Temple and Schur bounds for Fe₅ as a trigonal bipyramid without equatorial bonds

All 5 sites are Fe³⁺ (s = 5/2). H = Σ J Sᵢ·Sⱼ over 6 bonds (model values, cm⁻¹):
J = 25 on 2–5
J = 20 on 1–4, 1–5, 2–4, 3–4, 3–5
Bound E(S), the lowest energy of total spin S, and find the ground state's spin.

Bounds are rounded outwards (lower ones down, upper ones up), and the squared elements w and the terms of Schur's sum are rounded up. Errors and differences come from the printed numbers.

With S(…) summing spins, H is H₀ = 20 S(1,2,3)·S(4,5) plus V = 5 S₂·S₅. If S(1,3), S(1,2,3) and S(4,5) have spins a, b and c, H₀ has Kambe's levels ε = −10 b(b+1) − 10 c(c+1) + 10 S(S+1). Also 5 S₂·S₅ ≥ −5×(5/2)×(5/2 + 1) = −43.75.

By Weyl, a sector's nth level is at least its nth ε − 43.75; ρ is this bound for n = 2. Its first Kambe state has ⟨H⟩ = η ≥ E, where each bond of V adds J × projection factors × the dot product of the groups it joins. V's squared elements w to other states follow from 6j symbols, and only nonzero ones are listed. Temple gives E ≥ η − Σw/(ρ − η) if η < ρ. The Schur complement gives E ≥ L if L < ρ and Σ w/(ε − 43.75 − L) ≤ η − L.

S = 5/2, 111 multiplets: (a, b, c) = (5, 15/2, 5) at ε = −850, (4, 13/2, 5) at −700, (5, 13/2, 5) at −700, (4, 13/2, 4) at −600, …
  η = −850 + 5×(1/3)×(1/2)×(−85/2) = −10625/12, between −885.4167 and −885.4166, and ρ = −743.75.
  To (5, 13/2, 5) at −700: w = 5²×50/63 < 19.85
  To (5, 13/2, 4) at −600: w = 5²×50/21 < 59.53
  Temple: E ≥ −885.4167 − 79.38/141.6666 ≥ −885.978.
  Schur: L = −885.803 works, as 19.85/142.053 + 59.53/242.053 ≤ 0.1398 + 0.246 = 0.3858 ≤ 0.3863.

S = 7/2, 120 multiplets: (a, b, c) = (5, 15/2, 5) at ε = −780, (5, 15/2, 4) at −680, (4, 13/2, 5) at −630, (5, 13/2, 5) at −630, …
  η = −780 + 5×(1/3)×(1/2)×(−39) = −812.5, and ρ = −723.75.
  To (5, 15/2, 4) at −680: w = 5²×119/144 < 20.66
  To (5, 13/2, 5) at −630: w = 5²×51/28 < 45.54
  To (5, 13/2, 4) at −530: w = 5²×136/63 < 53.97
  Temple: E ≥ −812.5 − 120.17/88.75 ≥ −813.855.
  Schur: L = −813.283 works, as 20.66/89.533 + 45.54/139.533 + 53.97/239.533 ≤ 0.2308 + 0.3264 + 0.2254 = 0.7826 ≤ 0.783.

Diagonalization certifies −885.76088 ≤ E(5/2) ≤ −885.76087. Errors from that upper end, relative to η − E ≈ −885.4166 + 885.76087 = 0.34427, with Schur and Ritz keeping the lowest Kambe states exactly:
  Weyl: ≥ −893.75 (2321%)
  Temple: ≥ −885.978 (63%)
  1 state: ≥ −885.803 (12%), ≤ −885.4166 (100%)
  3 states: ≥ −885.781 (5.8%), ≤ −885.540 (64%)
  5 states: ≥ −885.76097 (0.029%), ≤ −885.75994 (0.27%)
  11 states: ≥ −885.76091 (0.012%), ≤ −885.76055 (0.093%)
Second-order perturbation theory, −885.4166 − 19.85/150 − 59.53/250 ≈ −885.787, is too low by 7.6% of η − E.

For other spins Weyl gives E(3/2) ≥ −793.75 from (4, 13/2, 5), E(9/2) ≥ −733.75 from (5, 15/2, 5), E(1/2) ≥ −693.75 from (3, 11/2, 5), and no less for the rest. So S = 5/2 is lowest, by between −813.283 + 885.76087 = 72.47787 and −812.5 + 885.76088 = 73.26088 cm⁻¹.